Consistent marginals for the spin-(1, ½) XY chain with single-ion anisotropy

Each cell n ∈ ℤ has spins aₙ and bₙ of lengths 1 and ½ (ħ = 1), and

H = Σₙ [−aˣₙbˣₙ − bˣₙaˣₙ₊₁ − 0.75 (aʸₙbʸₙ + bʸₙaʸₙ₊₁) + 2 (aᶻₙ)²].

Bound the ground-state energy per cell, e, by requiring a cluster's density matrix to look translation invariant.

Gaps and percentages come from the printed, rounded numbers, unless stated otherwise.

On the consecutive sites b₁, a₂, b₂, a₃, b₃, a₄, b₄ (written b₁…b₄), sharing each term equally among its copies gives

K = −(1/3) (aˣ₂bˣ₂ + aˣ₃bˣ₃ + aˣ₄bˣ₄ + bˣ₁aˣ₂ + bˣ₂aˣ₃ + bˣ₃aˣ₄) − (1/4) (aʸ₂bʸ₂ + aʸ₃bʸ₃ + aʸ₄bʸ₄ + bʸ₁aʸ₂ + bʸ₂aʸ₃ + bʸ₃aʸ₄) + (2/3) [(aᶻ₂)² + (aᶻ₃)² + (aᶻ₄)²],

whose translates add up to H. The sectors of K begin at −0.501 for even parity of the number of steps down from all spins up and −0.5241 for odd. So e ≥ −0.5241 (bounds are verified and rounded outwards). Averaged over translations, the true state has the same reduced density matrix (marginal) on b₁…b₃ and b₂…b₄, and minimizing ⟨K⟩ under that condition raises the bound to −0.5116. To see what matters, each row below requires one more operator to have the same mean on all its copies in the cluster. Each was picked for its gain and simplicity, from up to 13 tried at that step.

operator | copies' means in the previous optimal density matrix | e ≥ | part of the full gain so far | lost if only this row is dropped (from unrounded values)
bʸₙbʸₙ₊₁ | 0.128, 0.049, 0.128 | −0.5173 | 54% | 14%
aˣₙbˣₙ | 0.299, 0.292, 0.314 | −0.5169 | 58% | 5%
bˣₙaˣₙ₊₁ | 0.316, 0.300, 0.290 | −0.5152 | 71% | 7%
aᶻₙbᶻₙ | −0.053, −0.048, −0.061 | −0.5146 | 76% | 8%
bᶻₙaᶻₙ₊₁ | −0.061, −0.050, −0.050 | −0.5140 | 81% | 6%
aˣₙbˣₙ₊₁ | 0.260, 0.274 | −0.5135 | 85% | 4%

The multipliers of these conditions add terms that cancel between translates. Rounded, they give the certificate

K′ = −0.35 aˣ₂bˣ₂ − 0.4 aˣ₃bˣ₃ − 0.25 aˣ₄bˣ₄ − 0.25 bˣ₁aˣ₂ − 0.35 bˣ₂aˣ₃ − 0.4 bˣ₃aˣ₄ − 0.25 aʸ₂bʸ₂ − 0.25 aʸ₃bʸ₃ − 0.25 aʸ₄bʸ₄ − 0.25 bʸ₁aʸ₂ − 0.25 bʸ₂aʸ₃ − 0.25 bʸ₃aʸ₄ + 0.65 (aᶻ₂)² + 0.7 (aᶻ₃)² + 0.65 (aᶻ₄)² + 0.1 bʸ₁bʸ₂ − 0.15 bʸ₂bʸ₃ + 0.05 bʸ₃bʸ₄ + 0.1 aᶻ₂bᶻ₂ + 0.05 aᶻ₃bᶻ₃ − 0.15 aᶻ₄bᶻ₄ − 0.1 bᶻ₁aᶻ₂ + 0.1 bᶻ₃aᶻ₄ − 0.05 aˣ₂bˣ₃ + 0.05 aˣ₃bˣ₄.

The sectors of K′ begin at −0.508 for even parity and −0.5138 for odd. So e ≥ −0.5138. The last row's −0.5135 uses the multipliers before rounding, and the full −0.5116 uses all the conditions, in separate certificates.

Matrix-product states of bond dimension χ give e ≤ −0.495 (χ = 2) and −0.501 (χ = 4 to 32). The best product state found has −0.4142, so the correlation energy is about 0.0868. The table's three lower bounds impose no condition, equal means for the terms of H, and equal marginals. The gap from the third to −0.501 is given relative to the correlation energy.

best cluster tried of each length | states | no condition | terms of H | marginals | gap | time
a₁b₁a₂ | 18 | −0.561 | −0.561 | −0.561 | 69% | 0.01 s
a₁…b₂ | 36 | −0.632 | −0.561 | −0.561 | 69% | 0.03 s
b₁…b₃ | 72 | −0.521 | −0.518 | −0.518 | 20% | 0.05 s
a₁…b₃ | 216 | −0.549 | −0.5134 | −0.512 | 13% | 0.5 s
b₁…b₄ | 432 | −0.5241 | −0.513 | −0.5116 | 12% | 4 s

Hence −0.5116 ≤ e ≤ −0.501. The lower bound comes from the marginals on b₁…b₄, by a separate certificate that is not printed. On b₁…b₄, operators outside H close 12% of the gap left at −0.513.

uncertified mean (a selection) | optimum on 7 spins | trial state
aˣₙbˣₙ | 0.298 | 0.311
bˣₙaˣₙ₊₁ | 0.298 | 0.311
aʸₙbʸₙ | 0.154 | 0.128
bʸₙaʸₙ₊₁ | 0.154 | 0.128
(aᶻₙ)² | 0.157 | 0.156
bʸₙbʸₙ₊₁ | 0.084 | 0.046
aᶻₙbᶻₙ | −0.052 | −0.046
bᶻₙaᶻₙ₊₁ | −0.052 | −0.046

The optimum has entropy 0.04 bits on b₁…b₄ but 1.19 on b₁…b₃, a drop that no translation-invariant state can have.

With coefficient g on O = (aᶻₙ)², equal marginals within a₁…b₃ and freshly optimized trial states with χ ≤ 16 give:

g | e ≥ | e ≤ | product state | gap | ⟨O⟩ at the optimum | in the trial state
0.5 | −0.8748 | −0.8671 | −0.7808 | 8.9% | 0.356 | 0.364
1 | −0.720 | −0.709 | −0.618 | 12% | 0.269 | 0.272
2 | −0.512 | −0.501 | −0.4142 | 13% | 0.157 | 0.156
3 | −0.3875 | −0.3786 | −0.3028 | 12% | 0.097 | 0.096
4 | −0.3081 | −0.3007 | −0.2361 | 11% | 0.064 | 0.063